Bound states of a network with three attractive vertices and four leads

The wires are AB, AC of length 1; AF, BD, DE, DF of length 2. Half-infinite leads start at B, E (two of them) and F. A continuous ψ has the energy ∫ψ′² + Σαψ(vertex)², with α = −1 at A; α = −1/2 at E and F; α = 0 at B, C and D. Count the levels λ = −κ² below the continuum, and bound them.

Bounds on λ and κ are rounded outwards (lower ones down, upper ones up), and for the supersolution κ coth κℓ is rounded down and κ/sinh κℓ up. Percentages and factors come from the printed bounds, and are rounded up.

For given vertex values, named after the vertices, the least energy is approached with ψ linear on the wires and nearly constant on the leads:

3A²/2 + 3B²/2 + C² + 3D²/2 + F²/2 − 2AB − 2AC − AF − BD − DE − DF
= (C − A)² + (1/2)(A − 2B − F)² − (1/2)(B + D + 2F)² + 2(F + D/4)² + (15/8)(D − 4E/15)² − (2/15)E².

With two negative squares, there are exactly two negative levels.

Cutting every wire at its midpoint lowers all levels, and forcing ψ = 0 at a vertex's neighbours raises the lowest. Either way, each attractive vertex is left at the centre of a star, whose κ solves one equation.

vertex | cut star | pinned star
A | κ[2 tanh(κ/2) + tanh(κ)] = 1, κ ≤ 0.745 | unbound: Σ1/ℓ = 5/2 ≥ 1
E | κ[2 + tanh(κ)] = 1/2, κ ≤ 0.226 | unbound: Σ1/ℓ = 1/2 ≥ 1/2
F | κ[1 + 2 tanh(κ)] = 1/2, κ ≤ 0.312 | unbound: Σ1/ℓ = 1 ≥ 1/2

So λ₁ ≥ −0.556. No pinned star binds, though the network does.

For given vertex values, the least energy plus κ²∫ψ² is a quadratic form. Its matrix Q has the diagonal α + κ×(leads) + Σκ coth κℓ and the off-diagonals −κ/sinh κℓ. At κ = 0.4, (κ coth κℓ, κ/sinh κℓ) is (1.052, 0.974) for ℓ = 1; (0.602, 0.451) for ℓ = 2. Rounded down and applied to (50, 28, 47, 16, 8, 27), Q gives

A: 1.706×50 − 0.974×(28 + 47) − 0.451×27 = 0.073
B: 2.054×28 − 0.974×50 − 0.451×16 = 1.596
C: 1.052×47 − 0.974×50 = 0.744
D: 1.806×16 − 0.451×(28 + 8 + 27) = 0.483
E: 0.902×8 − 0.451×16 = 0
F: 1.104×27 − 0.451×(50 + 16) = 0.042

Such a positive vector with no negative row (a supersolution) makes Q positive semidefinite, so λ₁ ≥ −0.16. In general Q has one negative pivot for each level below −κ². Take the pivots from A to F.

At κ = 0.388 they are 1.70, 1.47, 0.275, 1.54, 0.739, 0.0028, and at 0.387 the negative one is F's −0.0082, so −0.15055 ≤ λ₁ ≤ −0.14976.
At κ = 0.0635 they are 1.51, 0.904, −0.149, 2.13, 0.013, 0.021, and at 0.0634 the negative ones are C's −0.15 and F's −0.017, so −0.004033 ≤ λ₂ ≤ −0.004019.

Against those upper bounds, κ² of the deepest cut stars overstates the binding energies by at most a factor of 3.8 and a factor of 25, and the supersolution, with κ set just above the numerical ground state's, overstates the first by at most 6.9%.

With R the inverse of the zero-energy form's matrix, changing one α by −1/Rᵥᵥ makes that form singular, and a level passes through zero.

vertex | α | Rᵥᵥ | the count becomes
A | −1 | −3/2 | 1 for α ≥ −1/3
B | 0 | 0 | 2 for every α
C | 0 | −1/2 | 1 for α ≥ 2
D | 0 | 0 | 2 for every α
E | −1/2 | −15/2 | 1 for α ≥ −11/30 ≈ −0.367
F | −1/2 | 1/2 | 3 for α < −5/2